Exactly solvable pieces for the spin-5/2 Heisenberg model on the trillium lattice

Spins 5/2 sit on the infinite trillium lattice (a chiral cubic net with three triangles at each site). Its 3D cell has four sites (A1 to A4), and A2(0,0,−1) is A2 shifted by (0,0,−1) cells. Each cell's twelve bonds are equivalent, with J = 1: A1–A2, A1–A2(0,0,−1), A1–A3, A1–A3(0,1,0), A1–A4, A1–A4(1,0,0), A2–A3, A2–A3(1,0,0), A2–A4(1,0,1), A2–A4(1,−1,1), A3–A4(0,−1,0), A3–A4(0,−1,1).
H = Σ J Sᵢ·Sⱼ counts each bond once, with ħ = 1. Bound the ground-state energy per site, e.

Decimal bounds are rounded outwards (lower ones down, upper ones up). Gaps and percentages come from the printed numbers.

Let c be the mean of ⟨S·S⟩ over the bonds. There are 3 bonds per site, so e = 3c. An operator inequality on a small piece, averaged over its symmetry copies, constrains c in any state. Minimizing e under such constraints gives a lower bound. A piece's sites are numbered as listed, and a sum of spins shares its letter with its quantum number.

Single bonds allow −35/4 ≤ c ≤ 25/4, so e ≥ −105/4, with the optimum c = −35/4.

Stars.
(a) On the six-arm star {A1, A2, A3, A4, A2(0,0,−1), A3(0,1,0), A4(1,0,0)}, K = S₂+…+S₇ and T = S₁+K give S₁·K = (1/2)T(T+1) − (1/2)K(K+1) − 35/8, with minimum −40 at (K, T) = (15, 25/2) (next −75/2 at (14, 23/2), then −35 at (13, 21/2)). Its six bonds give 6c ≥ −40, which the last optimum's −105/2 violates.
By (a), e = (1/2)(6c) ≥ −20, now at c = −20/3.

Simplices.
(b) On the triangle {A1, A2, A3}, T = S₁+S₂+S₃ gives S₁·S₂ + S₁·S₃ + S₂·S₃ = (1/2)T(T+1) − 105/8, with minimum −51/4 at T = 1/2 (next −45/4 at 3/2, then −35/4 at 5/2). Its three bonds give 3c ≥ −51/4, which the last optimum's −20 violates.
By (b), e = (3c) ≥ −51/4, now at c = −17/4.

Pieces with weighted inner bonds.
(c) On the three-triangle windmill {A1, A2, A3, A4, A3(0,1,0), A2(0,0,−1), A4(1,0,0)}, K = S₂+S₃, L = S₄+S₅, M = S₆+S₇, N = K+L+M and T = S₁+N give 6S₁·N + 5S₆·S₇ + 5S₄·S₅ + 5S₂·S₃ = 3T(T+1) − 3N(N+1) + (5/2)M(M+1) + (5/2)L(L+1) + (5/2)K(K+1) − 315/2, with minimum −765/4 at (K, L, M, N, T) = (2, 2, 2, 6, 7/2), (2, 2, 3, 7, 9/2), (2, 3, 3, 8, 11/2) and (3, 3, 3, 9, 13/2) (next −745/4), up to swapping like groups of sites. Its nine bonds, counted with their weights, give 51c ≥ −765/4, which the last optimum's −867/4 violates.
By (c), e = (1/17)(51c) ≥ −45/4, now at c = −15/4.

Trial states give upper bounds.
Point the spins in a plane, with A1 at 0°, A2 at 120°, A3 at 240°, A4 at 120°, and turn them by 0°, 0° and 240° per cell along the three axes. Then c = (25/4)cos 120°, so e ≤ −75/8 = −9.375.
Put A3 and A4 down and A1 and A2 up in every cell. Then 8 of 12 bonds are antiparallel, so c = −25/12 and e ≤ −25/4 = −6.25.
On each antiparallel bond, with i up and j down, now apply exp(−2iθ SˣᵢSʸⱼ), and write s = sin θ, u = cos θ. These gates commute, and a partner of spin S shortens a site's mean spin by u^(2S). Summing 2S over a site's partners gives m = 20. With g = uᵐ⁻¹, a gated bond's ⟨S·S⟩ is multiplied by gᵢgⱼ + s(gᵢ + gⱼ), and any other's by u^(2S) for each partner that its ends don't share:
  c = (25/12)u³⁰ − (25/6)u³⁸ − (25/3)su¹⁹
At s = 0.08, c ≈ −2.4233 and e ≤ −7.2699.

Each row keeps the pieces above it, except in the last column. Gaps run from the exact fractions above to the −75/8 of the coplanar state, relative to its magnitude.
pieces added | inequalities kept for these pieces (the strongest for each left side) | e ≥ | gap | e ≥ from these and single bonds
single bonds | 2 | −26.2500 | 180% | −26.2500
stars | 1 | −20.0000 | 113% | −20.0000
simplices | 1 | −12.7500 | 36% | −12.7500
pieces with weighted inner bonds | 2 | −11.2500 | 20% | −11.2500
Of the inequalities kept in all rows together, one isn't printed above, as no bound in the table needs it.

So −11.2500 ≤ e ≤ −9.3750.